Is there a gap in a chain of 3 species with biased exchange?

Each site of an infinite chain has the states |0⟩, |1⟩, |2⟩, and H = Σhᵢ, where hᵢ acts on 2 consecutive sites as P₁ + P₂ + P₃, with orthogonal projectors on
P₁: |01⟩ − 3|10⟩
P₂: |02⟩ − 3|20⟩
P₃: 2|12⟩ − 3|21⟩
Bound Δ, the infimum of the positive spectrum over all finite defects and domain walls between zero-energy states.

All bounds are rounded outwards (lower ones down, upper ones up). The factor after “at least” comes from the printed bounds, and is rounded down.

The moves conserve the counts N(1) and N(2). Up to period 3, the repeating patterns on which no term acts are 0, 1 and 2.

Upper bounds. H maps a finite defect in such patterns only to other shapes and positions of it, and any positive level among these is at least Δ (z is the Bloch phase per step, tried at ±1). A search of hundreds of defects for low levels gave these examples:
- …000 1 000… only hops, in steps of 1. On it 10H = 10 − 3z − 3z⁻¹. At z = 1 this is 2/5.
- …111 2 111… only hops, in steps of 1. On it 13H = 13 − 6z − 6z⁻¹. At z = 1 this is 1/13.

On 3 sites, h₁+h₂ splits the strings on which it acts into connected classes:
001 010 100 (and 3 more with this spectrum): [[1,−3,0], [−3,10,−3], [0,−3,9]]/10, eigenvalues 0, 7/10, 13/10
012 021 102 120 201 210: [[53,−60,−39,0,0,0], [−60,103,0,0,−39,0], [−39,0,130,−39,0,0], [0,0,−39,157,0,−60], [0,−39,0,0,130,−39], [0,0,0,−60,−39,207]]/130, eigenvalues 0, 7/10 (×2), 13/10 (×2), 2
112 121 211 (and 1 more with this spectrum): [[4,−6,0], [−6,13,−6], [0,−6,9]]/13, eigenvalues 0, 7/13, 19/13

Lower bounds. Let εₘ be the least nonzero level of m consecutive terms with open ends. Terms more than 1 apart commute, so their products are ≥ 0, and ‖h‖ ≤ 1. Squaring the block and adding its translates, as Knabe did, then gives Δ ≥ (mεₘ − 1)/(m − 1). A semidefinite program also finds a γ for which H² − γH splits into positive m-term pieces and positive distant products, so Δ ≥ γ.
m | largest matrix | εₘ ≥ | in the class of | Knabe | unknowns in the program | γ | seconds
2 | 6 | 7/13 | 112 | 1/13 | 3 | 1/13 | 0.02
3 | 12 | 0.3472 | 1112 | 0.0208 | – | not run | <0.01
4 | 30 | 0.2532 | 11112 | 0.00426 | – | not run | 0.02
5 | 90 | 0.2005 | 111112 | 0.000625 | – | not run | 0.04
6 | 210 | 0.1683 | 1111112 | 0.00196 | – | not run | 0.1

A short certificate, checked exactly, is M = {h₁,h₂} + ΣᵢΣ_P aᵢ(P) Pᵢ ≥ 0, where h = ΣP:
projector | a₁, a₂ | 1 − Σa
P₁, P₂ | 1/2, 11/26 | 1/13
P₃ | 6/13, 6/13 | 1/13
The anticommutators have total weight 1 at distance 1, as in H², and farther terms commute and have products ≥ 0. So the translates of M add up to at most H² − (1/13)H, and Δ ≥ 1/13. On each class of connected states on which a term acts, M is
001 010 100 (and 3 more with this spectrum): [[55,−204,117], [−204,794,−546], [117,−546,585]]/1300, characteristic polynomial x(65000x² − 71700x + 7189), eigenvalues 0, 0.112, 0.992
012 021 102 120 201 210: eigenvalues 0, 0.112, 0.125, 0.992, 1.01, …
112 121 211 (and 1 more with this spectrum): [[24,−60,36], [−60,150,−90], [36,−90,54]]/169, eigenvalues 0 (×2), 228/169

The certificate meets the last defect's level, so Δ = 1/13 exactly. The level ε₆ exceeds Δ by a factor of at least 2.1.